Weighted clusters for the SU(4) Heisenberg model on the hyperkagome lattice

SU(4) spins, each with four colours, sit on the infinite hyperkagome lattice (corner-sharing triangles in three dimensions). Its 3D cell has six sites (A1 to A6), and A4(0,1,0) is A4 shifted by (0,1,0) cells. Each cell's twelve bonds are equivalent, with J = 1: A1–A2, A1–A3, A1–A4, A1–A5, A2–A4(0,1,0), A2–A5, A2–A6(1,1,0), A3–A4, A3–A5(0,0,1), A3–A6, A4–A6(1,0,0), A5–A6(0,0,−1).
H = Σ J Pᵢⱼ counts each bond once. Pᵢⱼ swaps two sites' colours. Bound the ground-state energy per site, e.

Bounds are rounded outwards (lower ones down, upper ones up), and a tiny safety margin can shift even round values. Unless stated otherwise, gaps and percentages come from the printed numbers.

Let p be the mean of ⟨P⟩ over the bonds. Then e = 2p. The contents of Young diagrams with at most four rows show 4p ≥ −3 on a four-arm star (A1, A2, A3, A4, A5). Multiplying by 0.5 gives e ≥ −1.5000.

Any state bounds e from above. These repeat a unit along the given cell vectors, perhaps with commuting or disjoint gates on top, so that interval arithmetic can evaluate them on the infinite lattice.
optimized unit | repeated by | e ≤
six unentangled spins | (1,0,0) (0,1,0) (0,0,1) | 10⁻⁶
three 8-site clusters | (2,2,4) (1,0,0) (0,1,0) | −0.8308
three 8-site clusters joined by seven 2-site gates | (2,2,4) (1,0,0) (0,1,0) | −0.8511

For Anderson's cluster bound, spread one cell's total coupling, 12 for p, over the matching terms in a cluster, to make an operator W. Averaged over its symmetry copies, ⟨W⟩ = 6e in the ground state, so e ≥ λ/6 for its lowest eigenvalue λ. The weights can be tuned, and other terms added with weights that cancel over equivalent places, since neither changes that average. These are five of 34 clusters tried with tuned weights, each the best trade-off of bound and simplicity in its size range, except IV, picked as a weaker contrast:
I, A1 with its four neighbours: A1, A2, A3, A4, A5
II, a triangle with four of its six neighbours: A1, A2, A5, A3, A3(0,0,−1), A4, A6(0,0,−1)
III, A1 with its four neighbours and three further sites: A1, A2, A5, A3, A4, A6(0,0,−1), A3(0,0,−1), A6
IV, a bond with two of its five neighbours and four further sites: A1, A2, A3, A6(1,1,0), A6, A3(1,1,0), A4(−1,0,0), A4(1,1,0)
V, A1 with its four neighbours and five further sites: A1, A2, A5, A3, A4, A6(0,0,−1), A3(0,0,−1), A6, A5(0,0,1), A6(1,0,0)

The table has certified lower bounds on e, with the number of free weights in brackets. The gap is from a row's best bound to the best trial state's energy, relative to 1.3511, that state's depth below the infinite-temperature energy 0.5.
cluster | sites | bonds | equal weights | tuned weights | added pair terms | added three-site terms | gap | seconds
I | 5 | 6 | −1.6667 | −1.5001 (1) | none free | none free | 48% | 0.1
II | 7 | 9 | −1.5917 | −1.3182 (4) | −1.3070 (6) | −1.2965 (12) | 33% | 0.5
III | 8 | 10 | −1.6066 | −1.3171 (9) | −1.2996 (20) | −1.2881 (54) | 32% | 2
IV | 8 | 7 | −1.7901 | −1.7303 (3) | −1.7303 (5) | −1.7303 (9) | 65% | 0.4
V | 10 | 13 | −1.4929 | −1.2697 (12) | −1.2556 (34) | not run | 30% | 6
On V, tuned weights close 35% of the gap from −1.4929 and added pair terms 2.2%. The 7 sites of II beat the 8 of IV by 0.4338.

Number the sites of V from 1 to 10. Each row's terms share its weight evenly.
for | terms | equal weight | mean in a ground state of that W | tuned weight
p | 1–2 | 12/13 | −0.671 | 1.205
p | 1–3 | 12/13 | −0.309 | 2.155
p | 1–4 | 12/13 | −0.435 | 2.556
p | 1–5 | 12/13 | −0.731 | 1.337
p | 2–3 | 12/13 | −0.906 | 0.052
p | 3–6 | 12/13 | −0.858 | 0.511
p | 3–7 | 12/13 | −0.858 | 0.511
p | 4–5 | 12/13 | −0.499 | 0.847
p | 4–8 | 12/13 | −0.802 | 1.095
p | 4–9 | 12/13 | −0.802 | 1.095
p | 5–10 | 12/13 | −0.834 | 0.76
p | 6–7 | 12/13 | −1.000 | −0.043
p | 8–9 | 12/13 | −1.000 | −0.081
Equal weights let p be −1.000 on 8–9 but −0.309 on the equivalent 1–3. Tuning gives these two terms the weights −0.081 and 2.2, and both means become −0.635 in a mixture of the tuned W's lowest states. For the Young diagrams [4,2,2,2], [3,3,2,2], [5,2,2,1], [4,3,2,1], [3,3,3,1], W's lowest levels are −7.6180, −7.6178, −7.6177, −7.5845, −7.5802, and no other sector goes below the least of them. With these rounded weights, interval Cholesky factorization proves W ≥ −7.6180, so e ≥ −1.2697.

That optimum still tells apart operators that the lattice makes equivalent. Added terms equalize the sets (a), (b) and (c) in turn, each the best of up to four tried, using 17 of the 22 further free weights.
set | added terms | mean just before its turn | weight
(a) | P on 1–7 | 0.191 | 0.089
(a) | P on 1–9 | 0.173 | 0.177
(a) | P on 2–5 | −0.032 | −0.117
(a) | P on 2–6 | −0.139 | −0.149
(a) | P on 3–4 | 0.137 | 0.071
(a) | P on 4–10 | 0.127 | −0.004
(a) | P on 5–8 | 0.056 | −0.067
(b) | P on 1–6 | 0.193 | 0.074
(b) | P on 1–8 | 0.176 | 0.128
(b) | P on 1–10 | 0.136 | 0.063
(b) | P on 2–4 | 0.109 | −0.023
(b) | P on 2–7 | −0.283 | −0.14
(b) | P on 3–5 | 0.089 | −0.027
(b) | P on 5–9 | 0.019 | −0.075
(c) | P on 2–9 | 0.315 | −0.005
(c) | P on 2–10 | 0.431 | 0.039
(c) | P on 3–8 | 0.302 | −0.024
(c) | P on 4–6 | 0.279 | −0.044
(c) | P on 5–7 | 0.303 | 0.021
(c) | P on 9–10 | 0.433 | 0.013
The 13 earlier weights are now 1.323, 1.965, 2.076, 1.512, 0.428, 0.681, 0.653, 0.945, 0.981, 0.973, 0.637, −0.094, −0.08. With this rounding, W ≥ −7.5421, so e ≥ −1.2571, a gain of 0.0126. With unrounded weights, the three steps bring 37%, 57% and 6% of the gain. The table's −1.2556 comes from a separate certificate, with all 34 free weights tuned to seven decimals.

The best lower bound is the table's entry for V with added pair terms, whose certificate isn't printed. So −1.2556 ≤ e ≤ −0.8511, which is 0.8511 to 1.2556 below the unentangled state's 0.